The best order of 5 unequal line charges in a quartic well

5 classical particles move on the x axis: 2 of kind A (charge q = 1, trap energy 0.25x⁴), 1 of kind B (charge q = 2, trap energy 0.5x⁴), 1 of kind C (charge q = 6, trap energy 1.5x⁴) and 1 of kind D (charge q = 9, trap energy 2.25x⁴). A pair at distance r adds −qq′ ln r. Find the order in the ground state, and enclose its energy E₀.

Bounds, including the cost of other orders, are rounded outwards (lower ones down, upper ones up), and the closest rival's energy down and its slack up. Percentages come from the printed bounds.

In a fixed order each pair energy is convex in x′ − x, so it lies above its tangent at trial positions, a constant force qq′/r. The particles then decouple. With G the net force on one from the others, minimizing qx⁴/4 − Gx gives E ≥ E_trial − Σ [qx⁴/4 − Gx + ¾(G⁴/q)^(1/3)] for that whole order. Take CBAAD at −1.79, −0.79, −0.2, 0.27, 1.58. For each later particle, a row gives the distance, the pair energy and the force on that particle.
C₁ | 1, 0, 12 | 1.59, −2.7824, 3.7736 | 2.06, −4.33624, 2.9126 | 3.37, −65.60529, 16.0237
B₂ | 0.59, 1.05527, 3.3898 | 1.06, −0.11654, 1.8868 | 2.37, −15.53202, 7.5949
A₃ | 0.47, 0.75502, 2.1277 | 1.78, −5.18952, 5.0562
A₄ | 1.31, −2.43024, 6.8702
particle | G | qx³ | slack
C₁ | −34.7099 | −34.412 | 0.00077
B₂ | −0.8715 | −0.9861 | 0.0018
A₃ | −0.0205 | −0.008 | 0.00051
A₄ | 0.0569 | 0.0197 | 0.0024
D₅ | 35.545 | 35.4988 | 1.6×10⁻⁵
The rows' pair energies sum to −72.72393 − 14.59329 − 4.4345 − 2.43024, and the trap adds 29.61789. The minimum for CBAAD is therefore in [−64.5696, −64.5640].

trial for CBAAD | lower | upper | gap/(Σ_pairs qq′)
equal spacing 0.8 from −1.8, matched to the equilibrium | −85 | −61 | 20%
equilibrium rounded to 0.1 | −64.82 | −64.54 | 0.24%
equilibrium rounded to 0.01 | −64.5696 | −64.5640 | 0.0047%
equilibrium rounded to 0.001 | −64.56549 | −64.56480 | 0.00058%
Here Σ_pairs qq′ = 119.

The closest rival, CABAD, taken at −1.79, −0.95, −0.39, 0.26, 1.58, has the unbalanced forces −0.2528, 0.045, 0.0475, −0.0056, 0.0375, so it can't go below its energy less its slack, −64.4929 − 0.0024 = −64.4953. Certifying all 30 orders (up to reflection) at their equilibria, in interval arithmetic, took 0.03 s. The table has the lowest 14 and the highest two.
rank | order | spacings | E, at least
1 | CBAAD | 1.01, 0.59, 0.47, 1.31 | −64.56482
2 | CABAD | 0.84, 0.56, 0.65, 1.32 | −64.4933
3 | CAABD | 0.84, 0.40, 0.61, 1.53 | −64.396
4 | ACBAD | 0.73, 1.13, 0.67, 1.34 | −63.845
5 | ACABD | 0.73, 0.94, 0.64, 1.56 | −63.776
6 | BCAAD | 0.85, 1.04, 0.51, 1.35 | −63.18
7 | AACBD | 0.29, 0.72, 1.28, 1.60 | −62.62
8 | ADABC | 0.94, 1.45, 0.65, 1.04 | −62.32
9 | ADBAC | 0.94, 1.67, 0.60, 0.87 | −62.21
10 | ABCAD | 0.39, 0.88, 1.20, 1.42 | −61.76
11 | BACAD | 0.39, 0.75, 1.20, 1.42 | −61.76
12 | ACBDA | 0.74, 1.18, 1.71, 0.94 | −61.48
13 | ADACB | 0.95, 1.52, 1.13, 0.86 | −60.79
14 | ABACD | 0.38, 0.39, 0.82, 2.30 | −60.00
29 | BAADC | 0.38, 0.30, 1.12, 2.15 | −53.50
30 | AABDC | 0.28, 0.38, 1.26, 2.16 | −53.44
The first equilibrium's energy is at most −64.56481. So −64.56482 ≤ E₀ ≤ −64.56481, and the ground state is CBAAD. Any inequivalent order costs at least 0.071 more, about 0.060% of Σ_pairs qq′.